Choosing operators to bound an ionization energy: 8 electrons in 6 orbitals of hydrazoic acid with its N1–H bond stretched to 1.60 Å

Hydrazoic acid (HN₃, SMILES N=[N+]=[N-], with its heavy atoms numbered from the left), with its N1–H bond stretched from 1.00 to 1.60 Å. Bond lengths in Å: N1–N2 1.19. We keep 8 electrons in 6 localized RHF/cc-pVDZ orbitals, and freeze the other 14. Filled in the mean field: 1 = σ(N1–N2), 2 = σ(N1–H), 3 = sp(N1), 4 = π(N1–N2). Empty: 5 = σ*(N1–H), 6 = σ*(N1–N2).

Let a_p and b_p remove an up and a down electron from orbital p, and E_pq = a_p†a_q + b_p†b_q. Then H = Σ h_pq E_pq + ½ Σ (pq|rs) (E_pq E_rs − δ_qr E_ps) is defined by these rounded integrals, with h_pq = h_qp and (pq|rs) = (qp|rs) = (rs|pq). Any others are set to zero. That can drop small repulsion integrals. With that and the rounding, this H is only a model of the active space. Energies are in millihartree.
h11 = −5126, h22 = −3570, h33 = −4308, h44 = −4055, h55 = −3168, h66 = −3706, h12 = −66, h13 = −243, h15 = 24, h16 = −402, h23 = −152, h25 = −838, h26 = −27, h35 = −107, h36 = −83, h56 = −6
(11|11) = 893, (11|22) = 430, (11|33) = 491, (11|44) = 595, (11|55) = 402, (11|66) = 802, (22|22) = 509, (22|33) = 457, (22|44) = 425, (22|55) = 512, (22|66) = 458, (33|33) = 741, (33|44) = 547, (33|55) = 455, (33|66) = 574, (44|44) = 570, (44|55) = 409, (44|66) = 605, (55|55) = 561, (55|66) = 442, (66|66) = 805
(12|12) = 25, (13|13) = 16, (14|14) = 67, (15|15) = 16, (16|16) = 178, (23|23) = 47, (24|24) = 18, (25|25) = 167, (26|26) = 21, (34|34) = 68, (35|35) = 41, (36|36) = 49, (45|45) = 15, (46|46) = 36, (56|56) = 23
(11|15) = −15, (11|16) = −31, (11|23) = −20, (11|25) = 146, (11|26) = 24, (11|36) = 75, (11|56) = 12, (22|12) = 18, (22|15) = 18, (22|16) = 68, (22|23) = 49, (22|25) = 35, (22|35) = 37, (33|12) = −13, (33|13) = 16, (33|15) = −16, (33|16) = 111, (33|25) = 155, (33|26) = −26, (33|35) = 14, (33|36) = −43, (33|56) = −39, (44|13) = 20, (44|16) = 60, (44|25) = 137, (44|35) = 16, (44|36) = 26, (55|12) = 12, (55|15) = 18, (55|16) = 78, (55|23) = 48, (55|35) = 36, (55|36) = −13, (66|15) = −13, (66|16) = 25, (66|25) = 166, (66|26) = 14, (66|36) = 46
(12|15) = 17, (12|23) = 14, (12|26) = 15, (12|35) = 14, (12|56) = 18, (13|16) = 28, (13|36) = 13, (14|34) = 33, (14|46) = 18, (15|23) = 14, (15|26) = 14, (15|35) = 12, (15|56) = 16, (16|25) = 47, (16|36) = −17, (23|35) = 40, (23|36) = −24, (24|45) = 15, (25|35) = 14, (26|56) = 20, (34|46) = 23, (35|36) = −23

Let E₁ be the lowest energy of this finite-basis H for 8 electrons with total spin 0 (sector 1), and E₂ that for 7 electrons with total spin 1/2 (sector 2), in the same orbitals. To bound E₂ − E₁ we need both energies from both sides. ⟨H⟩ is linear in the moments γ_pq = ⟨E_pq⟩ and Γ(pq|rs) = ⟨E_pq E_rs⟩ − δ_qr γ_ps, the spin-free one- and two-electron reduced density matrices (RDMs). As H is real, we can take the state to be real, with γ_pq = γ_qp and Γ(pq|rs) = Γ(rs|pq) = Γ(qp|sr). Minimizing ⟨H⟩ over all values of the moments that meet a chosen set of necessary conditions is a semidefinite program, and gives a lower bound (the variational 2-RDM method, or bootstrap).

Our operators are the excitations E_pq, the triplet excitations M_pq = √6 b_p†a_q, the singlet pairs S_pq = b_q a_p + b_p a_q, the triplet pairs T_pq = √6 a_q a_p, the hole pairs S† and T†, and c_p = √2 a_p and c†. The square roots only clear fractions. Averaging a state over all directions of its spin leaves γ and Γ unchanged, so we always do so, for trial states too. Then γ and Γ determine the averages of our operators' products. Normal ordering gives
⟨E_pq†E_rs⟩ = δ_pr γ_qs + Γ(qp|rs)
⟨M_pq†M_rs⟩ = 3δ_pr γ_qs − Γ(qp|rs) − 2Γ(qs|rp)
⟨S_pq†S_rs⟩ = Γ(pr|qs) + Γ(ps|qr)
⟨T_pq†T_rs⟩ = Γ(pr|qs) − Γ(ps|qr)
⟨c_p†c_q⟩ = γ_pq
For holes, add 2δ_pq w_rs + 2δ_rs w_pq − δ_ps w_rq − δ_rq w_ps to each Γ(pq|rs), where w = δ − γ.

The N-representability conditions that we impose are:
- Sum rules, two for the number of electrons and one for the total spin: in sector 1, Σ γ_pp = 8, Σ_r Γ(pq|rr) = 7γ_pq and Σ_r Γ(pr|rq) = −2γ_pq, and in sector 2, Σ γ_pp = 7, Σ_r Γ(pq|rr) = 6γ_pq and Σ Γ(pq|qp) = −12.
- Box bounds: 0 ≤ γ_pp ≤ 2, 0 ≤ Γ(pp|qq) ≤ 4, and any other γ is within ±1 and Γ within ±2.
- ⟨A†A⟩ ≥ 0 for each single operator A above.
- The square O†O has ⟨O†O⟩ ≥ 0 for every real combination O of the operators in a chosen basis, so that their moment matrix ⟨A†B⟩ is positive semidefinite. It has a block for each type of operator, and the constant 1 counts as type E. Complete blocks give the P (S, T), Q (S†, T†) and G (E, M) conditions.

This H is small enough to diagonalize, so we do that first. To make a trial state for each sector, we take the main kets of its exact lowest state, and optimize and round their amplitudes. Each trial state, which we don't normalize, gives an upper bound. In its kets, pq creates the singlet pair a_p†b_q† + a_q†b_p†, pp creates a_p†b_p†, and a lone p creates a_p†.
ψ₁ = 500|11 22 33 44⟩ − 112|11 33 44 55⟩ − 28|22 33 44 66⟩ − 12|11 22 44 55⟩ − 11|11 22 36 44⟩ − 9|11 22 33 66⟩ − 9|11 22 35 44⟩ − 9|11 22 44 66⟩ + 7|11 22 44 56⟩ − 7|11 25 33 44⟩ − 6|13 22 44 66⟩ + 6|33 44 55 66⟩ − 5|11 22 33 55⟩ + 5|11 26 33 44⟩ + 5|12 33 44 56⟩ − 4|11 23 44 55⟩ − 4|16 25 33 44⟩ − 3|11 33 44 56⟩ − 3|11 33 44 66⟩ − 3|12 33 44 55⟩ − 3|15 22 33 44⟩ + 2|11 44 55 66⟩ + 2|16 22 33 44⟩
Its energy is U₁ ≈ −20162.338, and its correlation energy, counted from its first ket, is 55. The orbitals hold 1.99, 1.90, 2.00, 2.00, 0.10 and 0.01 electrons.

ψ₂ = 100|11 33 44 2⟩ − 82|11 22 44 3⟩ + 14|22 33 44 1⟩ − 12|11 25 44 3⟩ + 12|11 33 44 5⟩ + 10|11 44 55 3⟩ + 6|11 22 44 5⟩ + 6|11 23 44 5⟩ − 6|33 44 66 2⟩ − 4|11 44 55 2⟩ − 4|16 22 44 3⟩ + 4|22 44 66 3⟩ + 4|25 33 44 1⟩ + 3|11 22 44 6⟩ + 3|16 33 44 2⟩ + 2|11 22 33 5⟩ − 2|11 22 33 6⟩ − 2|11 33 55 2⟩ − 2|11 33 66 2⟩ − 2|11 36 44 2⟩ − 2|11 44 66 2⟩ − 2|12 33 44 6⟩ + 2|15 22 44 3⟩ − 2|33 44 55 1⟩ + |11 22 66 3⟩ + |11 44 56 2⟩ − |12 44 56 3⟩ − |13 44 66 2⟩ − |16 33 44 5⟩ + |16 44 55 3⟩ + |25 44 66 3⟩ + |33 44 56 1⟩
Its energy is U₂ ≈ −19715.596, and its correlation energy, counted from the determinant of its most occupied natural orbitals, is 28. The orbitals hold 1.98, 1.38, 1.58, 2.00, 0.06 and 0.01 electrons, each rounded separately. We also solve each sector with complete blocks beforehand, and use those bounds and the exact energies to decide when to stop.

Each sector's gap is its U minus its lower bound, a gain is a rise of that bound, and the window on E₂ − E₁ is the sum of the two gaps. We use one basis for both sectors. We start with the operators that come nearest to annihilating ψ₁:
Block E: all but the constant, E11, E22, E33, E44, E51, E52, E53, E54, E61, E62, E63 and E64
Block M: all but M51, M52, M53, M54, M61, M62, M63 and M64
Block S: S15, S16, S25, S26, S35, S36, S45, S46, S55, S56, S66
Block S†: all but S55†, S56† and S66†
Block T: all but T12, T13, T14, T23, T24 and T34
Block T†: all but T26† and T56†
Block c: c5, c6
Block c†: all but c5† and c6†
The bounds are then −21781 and −21343.

At each step we look for single operators or groups of up to three that would rule out either sector's minimizer, and shortlist them by cheap estimates that use the trial states. We try each candidate by solving both sectors again, and keep the one that narrows the window most per operator. Those that we show or work through are picked afterwards: the winner, the best for each sector alone, and a sample that favours the better ones. We give each with the lowest eigenvalue that its block would have at each sector's minimizer. It can gain only where that is negative. Choices are made before rounding, and ties or very near ties are broken arbitrarily. Gains, losses and computed bounds follow from the rounded gaps, so a very small gain or loss shows as zero. Moments, matrix entries, weights and other diagnostics are each rounded from unrounded values, so they can disagree in the last digits, or show as zero when small. Numbers are computed in floating point unless they are called proved. Proved bounds are rounded outwards, and their differences come from the printed numbers. By the minimizer we mean the optimal moments, taken near their analytic centre if they aren't unique.

The dual solution is a certificate: it writes ⟨H⟩ as the bound plus nonnegative terms, such as weighted squares. A term's slack is its value in ψ, so the slacks add up to the gap and show where the bound, or ψ, falls short. In a tight certificate, an operator's square can therefore have a large weight only if the operator nearly annihilates ψ. A certificate's split into squares isn't unique, so squares that we quote in different places can come from different splits.

Step 1. The gaps are 1619 and 1627. We try 23 candidates, and show 9.
Sector 2. Terms with most slack, taking at most one from each block: 178(2 + Γ(16|16)) has 337; 167(2 + Γ(25|25)) has 318; 94(2 + Γ(16|25)) has 185.
The minimizer in sector 2 has Γ(15|35) = −2 (0.00 in ψ₂; coefficient 24 in ⟨H⟩, counting every term with this moment), Γ(35|35) = −2 (−0.04 in ψ₂; coefficient 41 in ⟨H⟩), γ33 = 1.82, γ55 = 0.33, Γ(15|51) = −0.26, Γ(15|53) = −0.03 and Γ(35|53) = −0.26. For O = E53 + 0.9 E15 + 0.9 E35,
⟨O†O⟩ = [γ33 + Γ(35|53)] + 0.81[γ55 + Γ(15|51)] + 0.81[γ55 + Γ(35|53)] + 1.8Γ(15|35) + 1.8Γ(35|35) + 1.62Γ(15|53) = 1.56 + 0.06 + 0.06 − 3.60 − 3.60 − 0.05 = −5.57, against 1.5 in ψ₂.
add | eigenvalue in sector 1 | in sector 2 | gain in sector 1 | in sector 2
E52 | −3.1 | −2.8 | 585 | 501
E53 | −3.6 | −3.4 | 373 | 278
E61 | −3.1 | −2.7 | 665 | 560
M52 | −10 | −8.7 | 502 | 483
M61 | −10 | −8.4 | 580 | 497
M63 | −10 | −8.4 | 344 | 285
S22 | −4.6 | −4.6 | 345 | 441
S33 | −5.7 | −5.4 | 342 | 247
S66† | −7.8 | −7.5 | 681 | 618
We keep S66†, which puts a singlet pair into σ*(N1–N2). To see why S11† and S66† go together, note that S11†|22 33 44 66⟩ = S66†|11 22 33 44⟩. These kets have amplitudes −28 and 500 in ψ₁, so they cancel in S11† + 0.056 S66†. Its square averages to 0.00002 in ψ₁, against 0.012 for S11† alone. The new certificate in sector 1 has S66† in the square of S11† − 0.28 S36† + 0.28 S33† + 0.12 S66† + …, with weight 379, and its cross terms with S66† supply all of the coefficient 178 of Γ(16|16) in ⟨H⟩.

Step 2. The gaps are 938 and 1009. We try 20 candidates, and show 8.
Sector 1. Terms with most slack: 167(2 + Γ(25|25)) has 263; 94(2 + Γ(16|25)) has 183.
The minimizer in sector 2 has Γ(25|35) = −2 (−0.07 in ψ₂; coefficient 28 in ⟨H⟩) and Γ(25|25) = −2 (−0.10 in ψ₂; coefficient 167 in ⟨H⟩). For A = S22†, B = S23† and C = S55†,
⟨A†A⟩ = 4 − 4γ22 + 2Γ(22|22) = 0.03
⟨A†B⟩ = −2γ23 + 2Γ(22|23) = −0.04, ⟨B†B⟩ = 2 − γ22 − γ33 + Γ(22|33) + Γ(23|32) = 0.06
⟨A†C⟩ = 2Γ(25|25) = −4, ⟨B†C⟩ = 2Γ(25|35) = −4, ⟨C†C⟩ = 4 − 4γ55 + 2Γ(55|55) = 3.47
So O = A + B + C has ⟨O†O⟩ = −13, against 3.2 in ψ₂.
add | eigenvalue 1 | eigenvalue 2 | gain 1 | gain 2
E52 | −3.0 | −2.8 | 566 | 513
M51 | −9.4 | −8.5 | 321 | 291
M54 | −5.5 | −4.5 | 80 | 47
M61 | −4.4 | −3.6 | 107 | 79
M62 | −4.4 | −4.6 | 184 | 214
S22 | −2.9 | −3.0 | 277 | 388
S55† | −8.6 | −8.3 | 591 | 546
c1, c3 | −0.71 | 0.030 | 42 | 0
We keep S55†, which puts a singlet pair into σ*(N1–H). Note that S22†|11 33 44 55⟩ = S55†|11 22 33 44⟩. These kets have amplitudes −112 and 500 in ψ₁, so they cancel in S22† + 0.22 S55†. Its square averages to 0.0008 in ψ₁, against 0.19 for S22† alone. The new certificate in sector 1 has S55† in the square of S22† + 0.26 S55† + 0.25 S33† + 0.17 S23† + …, with weight 160, and its cross terms with S55† supply all of the coefficient 167 of Γ(25|25) in ⟨H⟩.

Step 3. The gaps are 347 and 463. We try 18 candidates, and show 5.
The minimizer in sector 2 has γ36 = −0.2550 (−0.03 in ψ₂; coefficient −166 in ⟨H⟩), γ11 = 1.92, γ12 = −0.04, γ13 = 0.111, γ16 = 0.168, γ22 = 1.38, γ23 = 0.274, γ26 = 0.073, γ33 = 1.68 and γ66 = 0.0633. For O = c6 + 0.17 c3 − 0.1 c1 − 0.1 c2,
⟨O†O⟩ = γ66 + 0.0289γ33 + 0.01γ11 + 0.01γ22 + 0.34γ36 − 0.2γ16 − 0.2γ26 − 0.034γ13 − 0.034γ23 + 0.02γ12 = 0.1449 (diagonal) − 0.1488 (cross terms) = −0.0039, against 0.048 in ψ₂.
add | eigenvalue 1 | eigenvalue 2 | gain 1 | gain 2
E52 | −1.3 | −1.6 | 182 | 211
M51 | −3.8 | −4.1 | 182 | 172
S33 | −2.5 | −2.9 | 87 | 91
S56† | −4.8 | −4.9 | 203 | 205
c1, c2, c3 | −0.035 | −0.0078 | 1 | 0
We keep S56†, which puts a singlet pair into σ*(N1–H) and σ*(N1–N2). The new certificate in sector 2 has S56† in the square of S12† − 0.82 S33† + 0.58 S15† + 0.27 S56† + …, with weight 53, and its cross terms with S56† supply all of the coefficient 28 of Γ(15|26) in ⟨H⟩.

Step 4. The gaps are 143.6 and 257.7. We try 17 candidates, and show 7.
The minimizer in sector 2 has Γ(16|25) = −2 (−0.03 in ψ₂; coefficient 94 in ⟨H⟩), γ22 = 1.35, γ66 = 0.06, Γ(16|61) = −0.02 and Γ(25|52) = −0.03. For O = E16 + 0.7 E52,
⟨O†O⟩ = [γ66 + Γ(16|61)] + 0.49[γ22 + Γ(25|52)] + 1.4Γ(16|25) = 0.04 + 0.65 − 2.80 = −2.11, against 0.66 in ψ₂.
add | eigenvalue 1 | eigenvalue 2 | gain 1 | gain 2
E22 | −0.027 | −0.22 | 2.5 | 9.1
E33 | −0.027 | −0.16 | 2.5 | 6.4
E44 | −0.027 | −0.16 | 2.5 | 7.4
E51 | −1.2 | −1.3 | 110.7 | 104.9
E52 | −1.3 | −1.6 | 128.7 | 155.9
M51 | −0.68 | −0.75 | 83.2 | 68.7
T56† | −2.0 | −2.2 | 114.2 | 117.8
We keep E52, which moves an electron from σ(N1–H) to σ*(N1–H).

Step 5. The gaps are 14.86 and 101.8. We try 25 candidates, and show 8.
Sector 1. Slack in each block or other part of the certificate, leaving out any that rounds to zero: E 4.5, M 3.2, S 0.2, S† 6.6, T† 0.4.
Sector 1. Terms with most slack: the square of S11† + 0.44 S33† − 0.28 S36† + 0.24 S44† + … with weight 269 has 4.7; the square of E16 + 0.66 E31 + 0.27 E25 − 0.25 E13 + … with weight 234 has 3.0.
The minimizer in sector 2 has Γ(16|16) = −0.25 (−0.11 in ψ₂; coefficient 178 in ⟨H⟩) and Γ(16|25) = −0.15 (−0.03 in ψ₂; coefficient 94 in ⟨H⟩). For A = E16, B = E52 and C = E61,
⟨A†A⟩ = γ66 + Γ(16|61) = 0.035
⟨A†B⟩ = Γ(16|25) = −0.152, ⟨B†B⟩ = γ22 + Γ(25|52) = 1.54
⟨A†C⟩ = Γ(16|16) = −0.249, ⟨B†C⟩ = Γ(16|52) = 0.03, ⟨C†C⟩ = γ11 + Γ(16|61) = 1.95
So O = A + 0.1B + 0.1C has ⟨O†O⟩ = −0.010, against 0.021 in ψ₂.
add | eigenvalue 1 | eigenvalue 2 | gain 1 | gain 2
1 | −0.014 | −0.27 | 1.27 | 28.1
E11 | −0.014 | −0.33 | 1.32 | 27.6
E33 | −0.014 | −0.31 | 1.27 | 23.0
E61 | −0.022 | −0.046 | 3.70 | 6.6
E63 | −0.0086 | −0.035 | 1.54 | 4.5
S22 | −0.015 | −0.60 | 0.20 | 57.3
S33 | −0.013 | −0.032 | 0.49 | 1.1
T12, T13, T23 | −0.010 | −0.065 | 0.11 | 1.5
We keep S22, which takes a singlet pair from σ(N1–H). Note that S25|11 25 44 3⟩ = S22|11 22 44 3⟩ and S25|11 23 44 5⟩ = −0.5 S22|11 22 44 3⟩. In ψ₂, |11 25 44 3⟩, |11 23 44 5⟩ and |11 22 44 3⟩ have amplitudes −12, 6 and −82, so they cancel in S25 − 0.18 S22. Its square averages to 0.0045 in ψ₂, against 0.058 for S25 alone. The new certificate in sector 2 has S22 in the square of S25 − 0.61 S55 − 0.32 S22 − 0.08 S16 + …, with weight 153, and its cross terms with S22 supply 119 of the coefficient 167 of Γ(25|25) in ⟨H⟩.

Step 6. The gaps are 14.66 and 44.5. We try 27 candidates, and show 7.
Sector 2. Terms with most slack: the square of S11† + 0.43 S33† + 0.38 S16† + 0.28 S44† + … with weight 164 has 16; the square of E16 − 0.35 E13 − 0.27 E36 − 0.27 E12 + … with weight 209 has 7.
Sector 2. The off-diagonal moments that lower the minimizer's energy most, relative to ψ₂, are Γ(16|16) = −0.23 (−0.11 in ψ₂; coefficient 178 in ⟨H⟩), Γ(11|36) = −0.21 (−0.07 in ψ₂; coefficient 150 in ⟨H⟩) and γ16 = 0.099 (0.074 in ψ₂; coefficient −804 in ⟨H⟩).
The minimizer in sector 2 has Γ(16|25) = −0.16 (−0.03 in ψ₂; coefficient 94 in ⟨H⟩) and Γ(25|25) = −0.19 (−0.10 in ψ₂; coefficient 167 in ⟨H⟩). For A = E16, B = E25, C = E52 and D = E44,
⟨A†A⟩ = γ66 + Γ(16|61) = 0.0322
⟨A†B⟩ = Γ(16|52) = 0.0290, ⟨B†B⟩ = γ55 + Γ(25|52) = 0.083
⟨A†C⟩ = Γ(16|25) = −0.158, ⟨B†C⟩ = Γ(25|25) = −0.189, ⟨C†C⟩ = γ22 + Γ(25|52) = 1.46
⟨A†D⟩ = Γ(16|44) = 0.182, ⟨B†D⟩ = Γ(25|44) = 0.353, ⟨C†D⟩ = Γ(25|44) = 0.35, ⟨D†D⟩ = γ44 + Γ(44|44) = 3.77
So O = A + 0.6B + 0.2C − 0.13D has ⟨O†O⟩ = −0.010, against 0.037 in ψ₂.
add | eigenvalue 1 | eigenvalue 2 | gain 1 | gain 2
E11, E61, E63 | −0.032 | −0.12 | 7.31 | 18.0
E22 | −0.015 | −0.071 | 1.32 | 3.9
E44 | −0.015 | −0.049 | 1.37 | 3.1
E61 | −0.021 | −0.044 | 3.55 | 8.7
E63 | −0.0085 | −0.043 | 1.50 | 6.0
M63 | −0.036 | −0.085 | 1.43 | 2.9
T56† | −0.024 | −0.0093 | 0.92 | 0.0
We keep E61, which moves an electron from σ(N1–N2) to σ*(N1–N2). Note that E16|33 44 66 2⟩ = E61|11 33 44 2⟩. These kets have amplitudes −6 and 100 in ψ₂, so they cancel in E16 + 0.06 E61. Its square averages to 0.0084 in ψ₂, against 0.014 for E16 alone. The new certificate in sector 2 has E61 in the square of E16 − 0.34 E36 − 0.29 E13 + 0.12 E61 + …, with weight 265, and its cross terms with E61 supply 64 of the coefficient 178 of Γ(16|16) in ⟨H⟩.

Step 7. The gaps are 11.11 and 35.8. We try 25 candidates, and show 7.
Sector 2. Slack by part: E 9.5, M 4.7, S 1.9, S† 17.7, T 0.6, T† 1.4.
The minimizer in sector 2 has Γ(25|52) = −0.009 (0.020 in ψ₂; coefficient 167 in ⟨H⟩), Γ(25|25) = −0.191 (−0.10 in ψ₂; coefficient 167 in ⟨H⟩), Γ(22|25) = 0.184 (0.14 in ψ₂; coefficient 70 in ⟨H⟩), γ22 = 1.45, γ25 = 0.194, γ55 = 0.090 and Γ(22|22) = 0.93. For O = E25 − 0.2 E22 + 0.15 E52,
⟨O†O⟩ = [γ55 + Γ(25|52)] + 0.04[γ22 + Γ(22|22)] + 0.0225[γ22 + Γ(25|52)] − 0.4[γ25 + Γ(22|25)] + 0.3Γ(25|25) − 0.06Γ(22|25) = 0.0810 + 0.0952 + 0.0324 − 0.1512 − 0.0573 − 0.0110 = −0.0109, against 0.021 in ψ₂.
add | eigenvalue 1 | eigenvalue 2 | gain 1 | gain 2
1 | −0.020 | −0.066 | 2.38 | 4.8
E11 | −0.021 | −0.075 | 2.44 | 5.0
E22 | −0.020 | −0.10 | 2.30 | 5.5
E22, E53, E63 | −0.030 | −0.11 | 3.86 | 11.2
M61 | −0.012 | −0.033 | 0.50 | 1.8
S11, S13, S33 | −0.043 | −0.11 | 3.21 | 7.6
T13 | −0.016 | −0.025 | 0.61 | 1.2
We keep E22, which counts the electrons in σ(N1–H). Note that E25|11 25 44 3⟩ = E22|11 22 44 3⟩ and E25|11 23 44 5⟩ = −0.5 E22|11 22 44 3⟩. In ψ₂, |11 25 44 3⟩, |11 23 44 5⟩ and |11 22 44 3⟩ have amplitudes −12, 6 and −82, so they cancel in E25 − 0.18 E22. Its square averages to 0.024 in ψ₂, against 0.075 for E25 alone. The new certificate in sector 2 has E22 in the square of E16 + 0.47 E25 − 0.46 E15 − 0.27 E35 − 0.17 E22 + …, with weight 123, and its cross terms with E22 supply 11 of the coefficient 74 of Γ(22|35) in ⟨H⟩.

Step 8. The gaps are 8.81 and 30.3. We try 25 candidates, and show 9.
Sector 1. Slack by part: E 2.0, M 2.6, S 0.3, S† 3.4, T† 0.5.
Sector 1. Terms with most slack: the square of S11† + 0.97 S33† + 0.56 S44† − 0.28 S12† + … with weight 115 has 2.1; the square of M56 − 0.55 M26 + 0.34 M33 + 0.28 M12 + … with weight 71 has 1.9; the square of E16 − 0.67 E36 − 0.2 E12 + 0.19 E31 + … with weight 222 has 0.9.
The minimizer in sector 2 has Γ(36|36) = −0.184 (−0.02 in ψ₂; coefficient 49 in ⟨H⟩), γ33 = 1.58, γ55 = 0.076, γ56 = 0.002, γ66 = 0.025, Γ(35|36) = 0.09, Γ(35|53) = −0.059, Γ(35|63) = 0.003 and Γ(36|63) = −0.011. For O = E36 − 0.5 E35 + 0.1 E63,
⟨O†O⟩ = [γ66 + Γ(36|63)] + 0.25[γ55 + Γ(35|53)] + 0.01[γ33 + Γ(36|63)] − [γ56 + Γ(35|63)] + 0.2Γ(36|36) − 0.1Γ(35|36) = 0.0140 + 0.0043 + 0.0157 − 0.0050 − 0.0368 − 0.0090 = −0.0168, against 0.019 in ψ₂.
add | eigenvalue 1 | eigenvalue 2 | gain 1 | gain 2
E44 | −0.0029 | −0.011 | 0.28 | 0.6
E53 | −0.0025 | −0.020 | 0.26 | 1.3
E63 | −0.0067 | −0.036 | 1.30 | 4.5
E64 | −0.0023 | −0.026 | 0.19 | 1.1
M51 | −0.0023 | −0.019 | 0.11 | 0.7
M53, M61, M63 | −0.032 | −0.15 | 1.78 | 5.9
S11 | −0.015 | −0.033 | 0.53 | 1.4
S11, S13, S33 | −0.030 | −0.13 | 1.97 | 6.5
S11, S33, S44 | −0.032 | −0.15 | 1.92 | 8.3
We keep E63, which moves an electron from sp(N1) to σ*(N1–N2).

Step 9. The gaps are 7.51 and 25.82. We try 25 candidates, and show 9.
The minimizer in sector 2 has Γ(16|16) = −0.173 (−0.11 in ψ₂; coefficient 178 in ⟨H⟩), Γ(66|66) = 0.003 (0.007 in ψ₂) and Γ(11|11) = 1.95. For O = S66 + 0.1 S11,
⟨O†O⟩ = 2Γ(66|66) + 0.02Γ(11|11) + 0.4Γ(16|16) = 0.006 + 0.039 − 0.069 = −0.024, against 0.011 in ψ₂.
add | eigenvalue 1 | eigenvalue 2 | gain 1 | gain 2
1 | −0.0025 | −0.011 | 0.42 | 1.52
E11 | −0.0071 | −0.024 | 0.93 | 2.91
E51 | −0.0010 | −0.0087 | 0.08 | 0.69
M51 | −0.0024 | −0.018 | 0.15 | 0.53
M61 | −0.0087 | −0.021 | 0.17 | 0.66
M63 | −0.0083 | −0.017 | 0.57 | 0.42
M64 | −0.0039 | −0.062 | 0.06 | 0.63
S11 | −0.016 | −0.027 | 0.51 | 0.81
S23, S33, S44 | −0.012 | −0.15 | 0.36 | 4.09
We keep E11, which counts the electrons in σ(N1–N2).

Step 10. The gaps are 6.58 and 22.91. We try 22 candidates, and show 6.
Sector 2. Slack by part: E 7.6, M 4.2, S 0.7, S† 9.5, T 0.5, T† 0.4.
Sector 2. Terms with most slack: the square of S11† + 0.58 S44† + 0.47 S33† + 0.45 S16† + … with weight 105 has 5; the square of E16 − 0.59 E36 − 0.4 E66 + 0.31 E26 + … with weight 158 has 2.5; the square of M36 + 0.86 M13 − 0.64 M11 − 0.58 M12 + … with weight 34 has 1.4.
The minimizer in sector 1 has Γ(16|16) = −0.137 (−0.111 in ψ₁; coefficient 178 in ⟨H⟩), Γ(26|56) = −0.0037 (0.000 in ψ₁; coefficient 40 in ⟨H⟩), Γ(11|11) = 1.99, Γ(12|15) = 0.000, Γ(22|55) = 0.021, Γ(25|52) = −0.009 and Γ(66|66) = 0.0078. For O = S66 + 0.4 S25 + 0.07 S11,
⟨O†O⟩ = 2Γ(66|66) + 0.16[Γ(22|55) + Γ(25|52)] + 0.0098Γ(11|11) + 1.6Γ(26|56) + 0.28Γ(16|16) + 0.112Γ(12|15) = 0.0156 + 0.0019 + 0.0195 − 0.0059 − 0.0384 + 0.0000 = −0.0073, against 0.0056 in ψ₁.
add | eigenvalue 1 | eigenvalue 2 | gain 1 | gain 2
E33 | −0.0025 | −0.013 | 0.35 | 1.71
M52, M61 | −0.028 | −0.060 | 0.56 | 2.07
M52, M61, M63 | −0.031 | −0.077 | 1.28 | 3.02
M64 | −0.0073 | −0.056 | 0.18 | 0.82
S11 | −0.013 | −0.016 | 0.42 | 0.39
S23, S33 | −0.0069 | −0.11 | 0.16 | 1.51
We keep E33, which counts the electrons in sp(N1). The new certificate in sector 2 has E33 in the square of E16 − 0.33 E15 − 0.32 E36 + 0.25 E33 + …, with weight 217.

Step 11. The gaps are 6.23 and 21.20. We try 22 candidates, and show 7.
The minimizer in sector 1 has Γ(46|46) = −0.076 (−0.03 in ψ₁; coefficient 36 in ⟨H⟩), Γ(16|16) = −0.135 (−0.111 in ψ₁; coefficient 178 in ⟨H⟩), Γ(36|36) = −0.057 (−0.036 in ψ₁; coefficient 49 in ⟨H⟩), Γ(11|11) = 1.99, Γ(13|13) = 0.00, Γ(14|14) = 0.01, Γ(33|33) = 1.99, Γ(34|34) = 0.00, Γ(44|44) = 2.00 and Γ(66|66) = 0.0086. For O = S66 + 0.07 S11 + 0.04 S44 + 0.03 S33,
⟨O†O⟩ = 2Γ(66|66) + 0.0098Γ(11|11) + 0.0032Γ(44|44) + 0.0018Γ(33|33) + 0.28Γ(16|16) + 0.16Γ(46|46) + 0.12Γ(36|36) + 0.0112Γ(14|14) + 0.0084Γ(13|13) + 0.0048Γ(34|34) = 0.0467 (diagonal) − 0.0567 (cross terms) = −0.0100, against 0.0049 in ψ₁.
add | eigenvalue 1 | eigenvalue 2 | gain 1 | gain 2
E53 | −0.0031 | −0.015 | 0.29 | 1.06
E64 | −0.0025 | −0.023 | 0.23 | 1.13
M52, M61 | −0.034 | −0.062 | 0.88 | 2.64
M52, M61, M63 | −0.037 | −0.080 | 1.41 | 3.57
M61 | −0.0056 | −0.021 | 0.37 | 1.36
S11 | −0.011 | −0.015 | 0.33 | 0.54
S11, S33, S44 | −0.022 | −0.082 | 0.97 | 4.59
We keep S11, S33 and S44.

Step 12. The gaps are 5.26 and 16.61. We try 20 candidates, and show 8.
The minimizer in sector 2 has Γ(26|35) = 0.08 (0.00 in ψ₂; coefficient 0 in ⟨H⟩) and Γ(35|53) = −0.057 (−0.043 in ψ₂; coefficient 41 in ⟨H⟩). For A = E26, B = E35, C = E36 and D = E53,
⟨A†A⟩ = γ66 + Γ(26|62) = 0.0086
⟨A†B⟩ = Γ(26|53) = 0.0021, ⟨B†B⟩ = γ55 + Γ(35|53) = 0.0099
⟨A†C⟩ = Γ(26|63) = 0.0008, ⟨B†C⟩ = γ56 + Γ(35|63) = 0.0036, ⟨C†C⟩ = γ66 + Γ(36|63) = 0.0120
⟨A†D⟩ = Γ(26|35) = 0.083, ⟨B†D⟩ = Γ(35|35) = −0.063, ⟨C†D⟩ = Γ(35|36) = 0.073, ⟨D†D⟩ = γ33 + Γ(35|53) = 1.53
So O = A − B + 0.8C − 0.1D has ⟨O†O⟩ = −0.0081, against 0.021 in ψ₂.
add | eigenvalue 1 | eigenvalue 2 | gain 1 | gain 2
1 | −0.000054 | −0.0010 | 0.00 | 0.31
E51 | −0.0012 | −0.0073 | 0.14 | 0.64
E53 | −0.0037 | −0.018 | 0.36 | 0.89
M52 | −0.024 | −0.048 | 0.55 | 0.92
M53 | −0.010 | −0.022 | 0.44 | 1.07
M61 | −0.0041 | −0.014 | 0.27 | 0.39
S12 | −0.0047 | −0.020 | 0.24 | 1.05
S23 | −0.0011 | −0.059 | 0.03 | 0.88
We keep M53, which moves an electron from sp(N1) to σ*(N1–H) and flips its spin.

Step 13. The gaps are 4.82 and 15.54. We try 19 candidates, and show 9.
Sector 1. Off the diagonal, the energy is lowered most by Γ(16|16) = −0.132 (−0.111 in ψ₁; coefficient 178 in ⟨H⟩), Γ(26|33) = 0.08 (0.04 in ψ₁; coefficient −52 in ⟨H⟩) and γ16 = 0.0101 (0.0073 in ψ₁; coefficient −804 in ⟨H⟩).
The minimizer in sector 1 has Γ(46|64) = −0.0130 (−0.0099 in ψ₁; coefficient 36 in ⟨H⟩), Γ(46|46) = −0.053 (−0.034 in ψ₁; coefficient 36 in ⟨H⟩), γ44 = 2.00 and γ66 = 0.0133. For O = E46 + 0.03 E64,
⟨O†O⟩ = [γ66 + Γ(46|64)] + 0.0009[γ44 + Γ(46|64)] + 0.06Γ(46|46) = 0.00030 + 0.00179 − 0.00318 = −0.00109, against 0.00036 in ψ₁.
add | eigenvalue 1 | eigenvalue 2 | gain 1 | gain 2
1 | −0.000045 | −0.00088 | 0.00 | 0.28
E62 | −0.00044 | −0.024 | 0.03 | 0.80
E64 | −0.0012 | −0.0023 | 0.07 | 0.07
M51 | −0.0025 | −0.013 | 0.10 | 0.55
M52 | −0.021 | −0.055 | 0.39 | 0.90
M52, M61 | −0.044 | −0.073 | 0.80 | 1.74
M52, M61, M63 | −0.047 | −0.087 | 1.10 | 2.35
S23 | −0.000065 | −0.067 | 0.00 | 0.93
T26† | −0.00075 | −0.0020 | 0.05 | 0.07
We keep M52, which moves an electron from σ(N1–H) to σ*(N1–H) and flips its spin.

Step 14. The gaps are 4.43 and 14.64. We try 17 candidates, and show 7.
The minimizer in sector 1 has Γ(44|66) = 0.024 (0.020 in ψ₁) and Γ(44|56) = 0.0055 (0.0032 in ψ₁; coefficient 0 in ⟨H⟩). For A = M46, B = M45 and C = M64,
⟨A†A⟩ = 3γ66 − 2Γ(44|66) − Γ(46|64) = 0.0034
⟨A†B⟩ = 3γ56 − 2Γ(44|56) − Γ(45|64) = −0.0009, ⟨B†B⟩ = 3γ55 − 2Γ(44|55) − Γ(45|54) = 0.0030
⟨A†C⟩ = −3Γ(46|46) = 0.151, ⟨B†C⟩ = −3Γ(45|46) = 0.020, ⟨C†C⟩ = 3γ44 − 2Γ(44|66) − Γ(46|64) = 5.96
So O = A + 0.4B − 0.03C has ⟨O†O⟩ = −0.0010, against 0.0012 in ψ₁.
add | eigenvalue 1 | eigenvalue 2 | gain 1 | gain 2
E44 | −0.00016 | −0.0026 | 0.00 | 0.31
E51 | −0.0014 | −0.0039 | 0.18 | 0.40
M51 | −0.0039 | −0.012 | 0.21 | 0.52
M61 | −0.014 | −0.022 | 0.41 | 0.84
M64 | −0.0013 | −0.00090 | 0.00 | 0.00
S13 | −0.0023 | −0.0091 | 0.20 | 0.65
S23 | −0.000003 | −0.063 | 0.00 | 0.97
We keep M61, which moves an electron from σ(N1–N2) to σ*(N1–N2) and flips its spin.

Step 15. The gaps are 4.02 and 13.80. We try 18 candidates, and show 8.
Sector 1. Slack by part: E 1.87, M 0.67, S 0.28, S† 0.89, T† 0.31.
Sector 1. Terms with most slack: the square of E56 + 0.74 E11 + 0.7 E66 − 0.57 E13 + … with weight 65 has 0.9; the square of M11 + 0.93 M66 − 0.49 M13 + 0.4 M55 + … with weight 63 has 0.32.
The minimizer in sector 2 has Γ(25|35) = −0.04 (−0.07 in ψ₂; coefficient 28 in ⟨H⟩) and Γ(25|25) = −0.14 (−0.10 in ψ₂; coefficient 167 in ⟨H⟩). For A = S55, B = S23, C = S22 and D = S33,
⟨A†A⟩ = 2Γ(55|55) = 0.054
⟨A†B⟩ = 2Γ(25|35) = −0.078, ⟨B†B⟩ = Γ(22|33) + Γ(23|32) = 1.01
⟨A†C⟩ = 2Γ(25|25) = −0.275, ⟨B†C⟩ = 2Γ(22|23) = 0.92, ⟨C†C⟩ = 2Γ(22|22) = 1.63
⟨A†D⟩ = 2Γ(35|35) = −0.09, ⟨B†D⟩ = 2Γ(23|33) = 0.93, ⟨C†D⟩ = 2Γ(23|23) = 0.02, ⟨D†D⟩ = 2Γ(33|33) = 2.37
So O = A − 0.5B + 0.4C + 0.2D has ⟨O†O⟩ = −0.067, against 0.019 in ψ₂.
add | eigenvalue 1 | eigenvalue 2 | gain 1 | gain 2
E53 | −0.0035 | −0.0092 | 0.31 | 0.69
M51, M62, M63 | −0.0078 | −0.026 | 0.66 | 1.25
M62, M63 | −0.0076 | −0.020 | 0.51 | 0.81
M63 | −0.0057 | −0.013 | 0.30 | 0.61
S12 | −0.0012 | −0.0064 | 0.03 | 0.17
S13 | −0.0019 | −0.0088 | 0.17 | 0.73
S23 | −0.000074 | −0.068 | 0.00 | 1.08
T26† | −0.0010 | −0.0026 | 0.08 | 0.15
We keep S23, which takes a singlet pair from σ(N1–H) and sp(N1).

Step 16. The gaps are 4.02 and 12.72. We try 15 candidates, and show 9.
The minimizer in sector 1 has Γ(44|66) = 0.023 (0.020 in ψ₁) and Γ(46|46) = −0.054 (−0.034 in ψ₁; coefficient 36 in ⟨H⟩). For A = M46 and B = M64,
⟨A†A⟩ = 3γ66 − 2Γ(44|66) − Γ(46|64) = 0.0024
⟨A†B⟩ = −3Γ(46|46) = 0.162, ⟨B†B⟩ = 3γ44 − 2Γ(44|66) − Γ(46|64) = 5.96
So O = A − 0.03B has ⟨O†O⟩ = −0.0020, against 0.0011 in ψ₁.
add | eigenvalue 1 | eigenvalue 2 | gain 1 | gain 2
1 | −0.000062 | −0.0012 | 0.01 | 0.40
E44 | −0.00011 | −0.0032 | 0.01 | 0.40
E53 | −0.0036 | −0.0064 | 0.33 | 0.41
M51 | −0.0038 | −0.0079 | 0.15 | 0.24
M63 | −0.0057 | −0.012 | 0.31 | 0.62
M64 | −0.0025 | 0 | 0.03 | 0.00
S12 | −0.0011 | −0.0034 | 0.03 | 0.11
S13 | −0.0020 | −0.0070 | 0.17 | 0.61
T23 | 0.0052 | −0.00088 | 0.00 | 0.03
We keep M63, which moves an electron from sp(N1) to σ*(N1–N2) and flips its spin.

Step 17. The gaps are 3.71 and 12.10. We try 15 candidates, and show 8.
Sector 2. Terms with most slack: the square of E16 − 0.55 E56 + 0.36 E25 − 0.26 E15 + … with weight 185 has 1.3; the square of S23† + 0.93 S35† − 0.81 S11† − 0.75 S44† + … with weight 25 has 1.2.
The minimizer in sector 1 has γ55 = 0.105 (0.099 in ψ₁). For A = T25†, B = T16† and C = T56†,
⟨A†A⟩ = 6 − 3γ22 − 3γ55 + Γ(22|55) − Γ(25|52) = 0.0006
⟨A†B⟩ = Γ(12|65) − Γ(15|62) = 0.0004, ⟨B†B⟩ = 6 − 3γ11 − 3γ66 + Γ(11|66) − Γ(16|61) = 0.000
⟨A†C⟩ = 3γ26 + Γ(25|56) − Γ(26|55) = 0.12, ⟨B†C⟩ = −3γ15 + Γ(15|66) − Γ(16|65) = 0.09, ⟨C†C⟩ = 6 − 3γ55 − 3γ66 + Γ(55|66) − Γ(56|65) = 5.66
So O = A + 0.7B − 0.03C has ⟨O†O⟩ = −0.0047, against 0.0025 in ψ₁.
add | eigenvalue 1 | eigenvalue 2 | gain 1 | gain 2
E44 | −0.00029 | −0.0030 | 0.01 | 0.42
E51 | −0.0011 | −0.0020 | 0.20 | 0.30
E53 | −0.0029 | −0.0051 | 0.22 | 0.35
E54 | −0.000017 | −0.0010 | 0.00 | 0.01
M51 | −0.0033 | −0.0078 | 0.12 | 0.23
M62 | −0.0038 | −0.0045 | 0.21 | 0.11
S13 | −0.0011 | −0.0043 | 0.10 | 0.33
T56† | −0.0046 | −0.0033 | 0.26 | 0.30
We keep E53, which moves an electron from sp(N1) to σ*(N1–H).

Step 18. The gaps are 3.49 and 11.75. We try 15 candidates, and show 8.
add | eigenvalue 1 | eigenvalue 2 | gain 1 | gain 2
1 | −0.00019 | −0.0011 | 0.04 | 0.30
E44 | −0.00060 | −0.0028 | 0.04 | 0.30
E64 | −0.0010 | −0.0021 | 0.07 | 0.03
M51 | −0.0034 | −0.0079 | 0.13 | 0.21
M62 | −0.0030 | −0.0034 | 0.14 | 0.09
S13 | −0.0012 | −0.0045 | 0.13 | 0.34
T23 | 0.0067 | −0.0012 | 0.00 | 0.05
T56† | −0.0043 | −0.0035 | 0.30 | 0.35
We keep T56†, which puts a triplet pair into σ*(N1–H) and σ*(N1–N2).

With 20 operators added, the gaps are 3.19 and 11.40. We stop here, because little is left to gain in this way. Complete blocks would leave 2.495 and 10.24. This is what each of the earlier choices is now worth:
operators | loss in sector 1 if removed | in sector 2
S66† | 1.97 | 1.70
S55† | 3.27 | 2.71
S56† | 0.40 | 0.39
E52 | 16.22 | 12.28
S22 | 0.68 | 6.61
E61 | 4.82 | 5.88
E22 | 0.62 | 1.46
E63 | 0.69 | 0.85
E11 | 0.67 | 3.08
E33 | 0.19 | 2.42
S11, S33, S44 | 0.89 | 3.24
M53 | 0.10 | 0.61
M52 | 0.77 | 1.34
M61 | 0.64 | 1.18
S23 | 0.02 | 0.70
M63 | 0.24 | 0.57
E53 | 0.26 | 0.40

The sum-of-squares certificate for the conditions that we chose, rounded to rational numbers and verified in exact arithmetic, proves E₁ ≥ −20165.53. These are some of its main squares:
weight | operator | slack
654 | E16 + 0.08 E25 + 0.06 E61 − 0.06 E11 + … | 0.13
155 | E25 + 0.46 E66 − 0.38 E55 − 0.36 E22 + … | 0.32
92 | M16 − 0.22 M33 + 0.21 M35 − 0.15 M36 + … | 0.10
39 | M33 + 0.67 M25 + 0.51 M13 + 0.35 M35 + … | 0.11
Since E16 puts an electron into the nearly full σ(N1–N2), it nearly annihilates ψ₁, and its square averages to only 0.0078 there.

The sum-of-squares certificate for the conditions that we chose, rounded to rational numbers and verified in exact arithmetic, proves E₂ ≥ −19727.00. These are some of its main squares:
weight | operator | slack
516 | E16 − 0.15 E11 + 0.13 E25 + 0.11 E33 + … | 0.9
157 | T16† + 0.17 T36† + 0.12 T13† + 0.1 T35† + … | 0.4
93 | S25 − 0.75 S55 − 0.32 S22 − 0.16 S56 + … | 0.3
59 | S35† + 0.63 S25† + 0.6 S15† + 0.54 S23† + … | 0.4
Since E16 takes an electron from the nearly empty σ*(N1–N2), it nearly annihilates ψ₂, and its square averages to only 0.014 there.

With the trial states, we have proved −20165.53 ≤ E₁ ≤ −20162.33 and −19727.00 ≤ E₂ ≤ −19715.59, and so 435.33 ≤ E₂ − E₁ ≤ 449.94. In particular, sector 1 is the lower. This holds for this rounded H, and is not a bound for the real molecule. Our earlier diagonalization gave E₂ − E₁ ≈ 445.46.